A band-filling lower bound for the Hubbard model on the simple cubic lattice at n = 1/4

Spin-½ electrons move on an infinite three-dimensional lattice. The bond vectors, in the lattice basis, are (1,0,0), (0,1,0), (0,0,1). Each site has six bonds.

  H = −Σ_bonds t T_ij + Σ_sites U d_i,

with T_ij = Σ_σ (c†_iσ c_jσ + h.c.), n_i = n_i↑ + n_i↓ and d_i = n_i↑ n_i↓. Here t = 1 and U = 3. There are n = 1/4 electrons per site, and e is the ground-state energy per site. How well does Pauli's principle for the Hubbard operators bound e?

Bounds are rounded outwards (lower ones down, upper ones up). Gaps come from the printed numbers.

All sites are equivalent, so a ground state averaged over lattice symmetries and spin rotations has ⟨n_iσ⟩ = 1/8. Split c_σ into ξ_σ = c_σ(1 − n_−σ) and η_σ = c_σ n_−σ. Their mean anticommutators are 7/8 and 1/8, with no cross term. On a site Σ_σ η†η = 2d and ξ†η = 0, so for any μ and λ, H − μN is a quadratic form in (ξ, η). Each level ε of the hopping matrix gives it the block [[ε − μ, ε − λ], [ε − λ, ε − μ + 1.5]]. Since 0 ≤ A†A ≤ {A, A†} for any sum A of these operators, the matching block of occupations lies between 0 and diag(7/8, 1/8). Its least energy f is the sum of the negative eigenvalues of that diagonal matrix times the form's block. They solve E² − τE + D = 0, with τ the product's trace and D its determinant. With both spins,
  e ≥ 0.25μ + 2 avg f(ε),
where avg is the mean over the levels.

The band is ε = −2 cos k₁ − 2 cos k₂ − 2 cos k₃. Let w sum the products of t over the walks of j steps from the origin to each site. By j:
    1: 1 on (−1,0,0), (0,−1,0), (0,0,−1), (0,0,1), (0,1,0), (1,0,0). Σw² = 6.
    2: 6 on (0,0,0); 2 on (−1,−1,0), (−1,0,−1), (−1,0,1), (−1,1,0), (0,−1,−1), (0,−1,1), (0,1,−1), (0,1,1), (1,−1,0), (1,0,−1), (1,0,1), (1,1,0); 1 on (−2,0,0), (0,−2,0), (0,0,−2), (0,0,2), (0,2,0), (2,0,0). Σw² = 90.
    3: 15 on 6 sites; 6 on 8 sites; 3 on 24 sites; 1 on 6 sites. Σw² = 1860.
    4: 90 on (0,0,0); 48 on 12 sites; 28 on 6 sites; 12 on 24 sites; 6 on 12 sites; 4 on 24 sites; 1 on 6 sites. Σw² = 44730.
    5: 310 on 6 sites; 180 on 8 sites; 110 on 24 sites; 45 on 6 sites; 30 on 24 sites; 20 on 24 sites; 10 on 24 sites; 5 on 24 sites; 1 on 6 sites. Σw² = 1172556.
    6: 1860 on (0,0,0); 1200 on 12 sites; 795 on 6 sites; 480 on 24 sites; 300 on 12 sites; 210 on 24 sites; 90 on 8 sites; 66 on 6 sites; 60 on 48 sites; 30 on 24 sites; 20 on 12 sites; 15 on 24 sites; 6 on 24 sites; 1 on 6 sites. Σw² = 32496156.
The moment M_j = avg ε^j is (−1)^j w at the start, and M_2j = Σw². So M_2 = 6, M_4 = 90, M_6 = 1860 and M_8 = 44730, and odd ones vanish.

A site's |t| add up to 6, so x = ε/6 lies in [−1, 1], and any polynomial p(x) ≤ f there gives a bound. It suffices that p ≤ 0, p ≤ τ and p² − τp + D ≥ 0, which exact root isolation confirms. The mean of x^j is M_j/6^j, shown rounded where it is long.
  μ = −5.3, λ = −6: τ = ε + 5.4875, D = (7/640)ε + 0.004375, p = −0.449x² + 0.15x − 0.014, and −1.325 + 2(−0.014 − 0.449 × 1/6) gives e ≥ −1.5027.
  μ = −3.1, λ = −3.7: τ = ε + 3.2875, D = (21/640)ε + 399/6400, p = −1.733x⁴ + 1.651x³ − 0.183x² − 0.1x − 0.007, and −0.775 + 2(−0.007 − 0.183 × 1/6 − 1.733 × 5/72) gives e ≥ −1.0907.
  μ = −3.3, λ = −4: τ = ε + 3.4875, D = (7/640)ε − 0.0175, p = −0.711x⁶ + 1.713x⁵ − 1.322x⁴ + 0.297x³ + 0.016x² + 0.012x − 0.008, and −0.825 + 2(−0.008 + 0.016 × 1/6 − 1.322 × 5/72 − 0.711 × 0.039866) gives e ≥ −1.0760.
For the last, with each entry rounded from its exact value:
ε | τ | D | roots | f | p
−6 | −2.513 | −0.083 | −2.545, 0.033 | −2.545 | −4.047
−4.5 | −1.013 | −0.067 | −1.075, 0.062 | −1.075 | −1.085
−3 | 0.488 | −0.050 | −0.088, 0.575 | −0.088 | −0.194
−1.5 | 1.988 | −0.034 | −0.017, 2.004 | −0.017 | −0.022
0 | 3.488 | −0.018 | −0.005, 3.493 | −0.005 | −0.008
1.5 | 4.988 | −0.001 | −0.0002, 4.988 | −0.0002 | −0.003
3 | 6.488 | 0.015 | 0.002, 6.485 | 0 | −0.001
4.5 | 7.988 | 0.032 | 0.004, 7.984 | 0 | −0.003
6 | 9.488 | 0.048 | 0.005, 9.482 | 0 | −0.003

Upper bounds come from trial states. Uncorrelated sites, filled at random so as to minimize just the on-site terms, have energy 0. A Hartree–Fock state with no appreciable local spins and about equal densities on all sites gives e ≤ −0.9566. Separate rods holding 2/3 of the bonds, in matrix-product states of bond dimension 50, give e ≤ −0.7839. A gap is the distance from a lower bound to −0.9566, relative to the energy 0.9566 gained over the uncorrelated sites.

Higher degrees use longer walks:
highest degree allowed | μ | λ | lower bound | gap | seconds
2 | −5.3 | −6 | −1.5027 | 57% | 0.2
4 | −3.1 | −3.7 | −1.0907 | 14% | 0.3
6 | −3.3 | −4 | −1.0760 | 12% | 0.2
8 | −3.05 | −3.68 | −1.0308 | 7.8% | 0.2
12 | −3.05 | −3.65 | −1.0102 | 5.6% | 0.2
16 | −2.84 | −3.4 | −0.9974 | 4.3% | 0.4
24 | −2.82 | −3.33 | −0.9917 | 3.7% | 0.6

Bounding the two parts of H separately gives −1.0147 for the free band (at degree 24) and 0 for the on-site term, a gap of 6.1%. With λ = μ, so that no multiple of ξ†η = 0 is added to H − μ Σ c†c, degree 24 gives −1.0098 in place of −0.9917.

Anderson's bound instead spreads one cell of H − μN over equivalent terms of an operator h on the sites 001 010 011 012 021 111, numbered from 1, and takes its lowest level over all particle numbers. Sites are named by position, so 100 is the site at (1,0,0). The best weights, at μ = −5.57, round to
  h = −3(T_13 + T_23 + T_34 + T_35 + T_36)/5 + 1.44(d_1 + d_2 + d_4 + d_5 + d_6)/5 + 1.56 d_3 + 2.74(n_1 + n_2 + n_4 + n_5 + n_6)/5 + 2.83 n_3.
With 0, 1, 2, … electrons the lowest levels are about 0.00, −0.072, −0.073, 0.51, 1.09, 1.68, 2.32, 3.14, 3.97, 4.79, 5.62, 9.30, 14.14. The proved minimum gives e ≥ −0.0732 − 5.57 × 0.25 = −1.4657. A separate certificate, not shown, has less rounded coefficients, and its own minimum over all particle numbers gives −1.4652.
Below, n varies, and new upper bounds are from mean-field states.
n | separate parts | degree 24 | cluster | upper bound
1/4 | −1.0147 | −0.9917 | −1.4652 | −0.9566
1/2 | −1.5856 | −1.4855 | −2.1744 | −1.3779
3/4 | −1.9156 | −1.6476 | −2.2604 | −1.4715
1 | −2.0252 | −1.4714 | −2.0362 | −1.2811
The cluster never beats the degree-24 bound here.

Result: −0.9917 ≤ e ≤ −0.9566, a gap of 3.7%. The lower bound comes from band filling at degree 24, by a separate certificate that is not shown.